Nucleation of superconductivity at a surface in a reversing magnetic field

The linearized Ginzburg–Landau operator H = −∂²/∂x² + (−i∂/∂y − A(x))² + V(x) acts in the continuum half-plane, with ∂ψ/∂x = 0 at x = 0. The field B = A′ is 1 for 0 < x < 1.5, −1 for 1.5 < x < 2 and 1 for x > 2, and A(0) = 0. V is 0.5 for 1.5 < x < 2, and otherwise 0. Enclose E, the bottom of the spectrum.

Bounds are rounded outwards (lower ones down, upper ones up), and the least values of G and the parabolas' minima are rounded down. Gaps come from the printed numbers.

Here A = x, −x + 3 and x − 1 in turn. For ψ = e^(iky)f(x), the potential for f is (A − k)² + V, with lowest level E(k).

From above, take f = 63 − 4x − 4x² on 0 < x < 3.5, and 0 elsewhere.
x | ∫f² | ∫f′² | ∫Af² | ∫A²f²
0 to 1.5 | 49023/10 | 168 | 134379/40 | 892053/280
1.5 to 2 | 28703/30 | 488/3 | 145477/120 | 1306831/840
2 to 3.5 | 8523/10 | 1032 | 47727/40 | 489231/280
The best k is ⟨A⟩ ≈ 0.8590, with energy 0.2030 + 0.9669 − 0.7379 + 0.0713 (the last from V), so E ≤ 0.504.

At k = 0.9, for any continuous F, expanding ∫(f′ + Ff)² ≥ 0 bounds E(k) by the least of G = F′ − F² + (A − 0.9)² + V.
x | F | G | least
0 to 0.25 | −0.04x | 0.77 − 1.8x + 0.9984x² | 0.382
0.25 to 0.5 | −0.07 + 0.24x | 1.0451 − 1.7664x + 0.9424x² | 0.397
0.5 to 0.75 | −0.13 + 0.36x | 1.1531 − 1.7064x + 0.8704x² | 0.362
0.75 to 1 | −0.19 + 0.44x | 1.2139 − 1.6328x + 0.8064x² | 0.387
1 to 1.25 | −0.19 + 0.44x | 1.2139 − 1.6328x + 0.8064x² | 0.387
1.25 to 1.5 | −0.14 + 0.4x | 1.1904 − 1.688x + 0.84x² | 0.392
1.5 to 1.75 | 0.52 − 0.04x | 4.5996 − 4.1584x + 0.9984x² | 0.380
1.75 to 2 | 0.31 + 0.08x | 4.8939 − 4.2496x + 0.9936x² | 0.369
2 to 2.25 | −0.81 + 0.64x | 3.5939 − 2.7632x + 0.5904x² | 0.365
2.25 to 2.5 | −0.81 + 0.64x | 3.5939 − 2.7632x + 0.5904x² | 0.360
above 2.5 | −1.46 + 0.9x | 2.3784 − 1.172x + 0.19x² | 0.571
The boundary term has the right sign, as F(0) = 0 ≥ 0, so E(0.9) ≥ 0.360, against an uncertified estimate of 0.466.

Outside −2.5 ≤ k ≤ 4, |A − k| ≥ 2.5 for 0 ≤ x ≤ 2. Any zero of A − k then has 2.5 magnetic lengths of uniform field on each side. Cut out with Neumann ends, that oscillator starts above 0.98|B|, and the potential is higher everywhere else, so E(k) ≥ 0.98. In between, E(k) − k² is a minimum of functions linear in k, so it's concave and lies above its chords. Fine step potentials bound E(k) at each node:
k | E(k) ≥ | parabola below E back to the last node (rounded) | its minimum
−2.5 | 9.458 | – | –
0.3 | 0.656 | k² − 0.9436k + 0.8491 | 0.656 at 0.3
0.8 | 0.467 | k² − 1.4780k + 1.0094 | 0.463 at 0.74
0.88 | 0.465 | k² − 1.7050k + 1.1910 | 0.464 at 0.853
1 | 0.475 | k² − 1.7967k + 1.2717 | 0.464 at 0.90
1.5 | 0.635 | k² − 2.1800k + 1.6550 | 0.466 at 1.09
2.4 | 0.955 | k² − 3.54444k + 3.70167 | 0.560 at 1.77
3.2 | 0.998 | k² − 5.5463k + 8.5060 | 0.815 at 2.77
4 | 0.999 | k² − 7.1988k + 13.7940 | 0.838 at 3.60
The weakest stretch, 0.3 to 0.8, gives E ≥ 0.463.

Finite elements at k = 0.86 give E ≤ 0.465159. Adding nodes where the bound is weakest, with each E(k) bounded to five places:
nodes | weakest k | lower | gap/max abs(B) | seconds
2 | 1.40 | −5.8 | 6.3 | 0.4
4 | 1.53 | 0.19 | 0.28 | 0.7
7 | 0.78 | 0.426 | 0.039 | 1
11 | 0.90 | 0.46491 | 2.5e-4 | 2
13 | 0.86 | 0.465089 | 7.0e-5 | 2
With 13 nodes, the parabolas stay above the unrounded upper bound outside [0.8, 0.88], so any minimizing k lies there.

At k = 0.86, ⟨x⟩ ≈ 1.04, ⟨(A − k)²⟩ ≈ 0.234 and E″ ≈ 1.1, and the regions hold 0.7489, 0.1311 and 0.1200 of the state (uncertified). The band dips at least 0.534 below the bulk Landau level 1.